Glauber dynamics of the Ising antiferromagnet in a field on the square bilayer

Every site of the square bilayer (each site has 4 in-plane bonds and 1 interlayer bond) has a spin + or −. A configuration's weight has a factor 5/6 per in-plane bond with equal spins, 2/5 per interlayer bond with equal spins and 2 per +. At rate 1 each site is redrawn given the rest. Bound the generator's least nonzero decay rate Δ, for all large periodic systems whose sides are multiples of 6 cells.

All bounds and ranges are rounded outwards (lower limits down, upper ones up). The percentage width comes from the printed bounds.

Dobrushin's bound. A one-site difference between two coupled copies heals at rate 1. It spreads to a neighbour no faster than its influence, the total variation by which it changes that neighbour's law. So Δ ≥ 1 − Σ influence. Throughout, outside neighbours are treated as independent, even if shared or adjacent, which only adds cases. A site's law, as one neighbour (the partner) changes, with one row for each value of its odds:
other neighbours | odds +:− without the partner | P(+) if the partner is +, − | influence (decimals rounded up)
in-plane bond:
in-plane +++, interlayer + | 25:54 | 125/449, 5/14 | 495/6286
in-plane +++, interlayer − | 625:216 | 3125/4421, 125/161 | 0.0696
in-plane ++−, interlayer + | 2:3 | 5/14, 4/9 | 11/126
in-plane ++−, interlayer − | 25:6 | 125/161, 5/6 | 55/966
in-plane +−−, interlayer + | 24:25 | 4/9, 144/269 | 220/2421
in-plane +−−, interlayer − | 6:1 | 5/6, 36/41 | 11/246
in-plane −−−, interlayer + | 864:625 | 144/269, 5184/8309 | 0.0886
in-plane −−−, interlayer − | 216:25 | 36/41, 1296/1421 | 0.0340
interlayer bond:
in-plane ++++ | 625:648 | 125/449, 3125/4421 | 0.4285
in-plane +++− | 25:18 | 5/14, 125/161 | 135/322
in-plane ++−− | 2:1 | 4/9, 5/6 | 7/18
in-plane +−−− | 72:25 | 144/269, 36/41 | 0.3428
in-plane −−−− | 2592:625 | 5184/8309, 1296/1421 | 0.2882
With the largest influences rounded up, 1 − (4·0.0909 + 1·0.4285) gives Δ ≥ 0.2079.

Pairs. Minus the generator is a sum H of projectors hₓ = 1 − (conditional average over site x), which commute unless adjacent, so H² ≥ H + Σ{h,h′} over bonds. Also {h,h′} ≥ −c(h + h′), with c the two sites' maximal correlation given the rest. The largest distinct values:
bond | their odds without each other | joint weights | c²
in-plane | 24:25, 24:25 | [[576,720], [720,625]] | 158400²/(1296·1345·1296·1345) = 0.00826
interlayer | 625:648, 625:648 | [[390625,1012500], [1012500,419904]] | 0.1836
So the largest c on each bond equals the largest influence, and this gains nothing on Dobrushin.

The coefficient of h may depend on the other sites, which h leaves alone. An exact check shows {h,h′} + ah + a′h′ ≥ 0 with these a, listed by the site's odds without its partner, for partner +, −:
in-plane bond: 25:54 → 0.07, 0.09; 625:216 → 0.08, 0.09; 864:625 → 0.08, 0.12; 216:25 → 0.04, 0.05; 2:3 → 0.08, 0.1; 25:6 → 0.06, 0.08; 24:25 → 0.08, 0.11; 6:1 → 0.05, 0.07
interlayer bond: 625:648 → 0.45, 0.42; 2592:625 → 0.26, 0.51; 25:18 → 0.4, 0.46; 72:25 → 0.32, 0.49; 2:1 → 0.36, 0.48
Over its bonds, a site's a add up, for example, to 0.09 + 3·0.08 + 0.4 = 0.73 amid in-plane +++−, interlayer +; 2·0.1 + 2·0.08 + 0.36 = 0.72 amid in-plane ++−−, interlayer +; 4·0.08 + 0.42 = 0.74 amid in-plane ++++, interlayer −; 0.09 + 3·0.06 + 0.46 = 0.73 amid in-plane +++−, interlayer −; 2·0.08 + 2·0.05 + 0.48 = 0.74 amid in-plane ++−−, interlayer −; 0.08 + 3·0.11 + 0.32 = 0.73 amid in-plane +−−−, interlayer +; 0.04 + 3·0.07 + 0.49 = 0.74 amid in-plane +−−−, interlayer −. The largest possible sum is 0.74, so Δ ≥ 0.26.

Clusters. A semidefinite program shares the products in H² among the bonds and the connected sets of k sites, so that each set's Σb{h,h′} + Σah is ≥ 0 for every boundary. Then Δ ≥ 1 − Σa, summed over the sets that contain a site.
k | shapes | boundary cases | Δ ≥ (each a constant) | Δ ≥ (each a depends on the neighbours) | unknowns in the latter | seconds
2 | 2 | 51 | 0.208 | 0.298 | 26 | 0.03
3 | 2 | 427 | 0.245 | 0.308 | 107 | 0.6
4 | 7 | 4042 | 0.278 | 0.315 | 299 | 48
Without the positive products of non-neighbours, k = 4 gives 0.309.

Upper bound. Δ ≤ ⟨H²⟩/⟨H⟩ for any test function. Take Σεₓuₓ, with u = 1, −1 on +, − and ε alternating in sign. With dₓ = hₓuₓ, the ratio is 1 + 2Σ_bonds Re(ε*ε′)⟨dd′⟩/Σ_sites |ε|²⟨d²⟩. Each average lies between its extremes over all boundary conditions of a surrounding patch:
patch | ⟨d²⟩ | ⟨dd′⟩ in-plane | ⟨dd′⟩ interlayer | Δ ≤
10 sites (0.03 s) | 0.697 to 0.842 | 0.046 to 0.0658 | 0.299 to 0.32 | 0.427
14 sites (0.05 s) | 0.733 to 0.816 | 0.0493 to 0.0627 | 0.301 to 0.316 | 0.390
20 sites (0.9 s) | 0.748 to 0.81 | 0.0526 to 0.0592 | 0.303 to 0.311 | 0.367
Per cell, the last is 1 + (−8·0.0526 − 2·0.303)/(2·0.81). So 0.315 ≤ Δ ≤ 0.367, a width of 14% of the upper bound.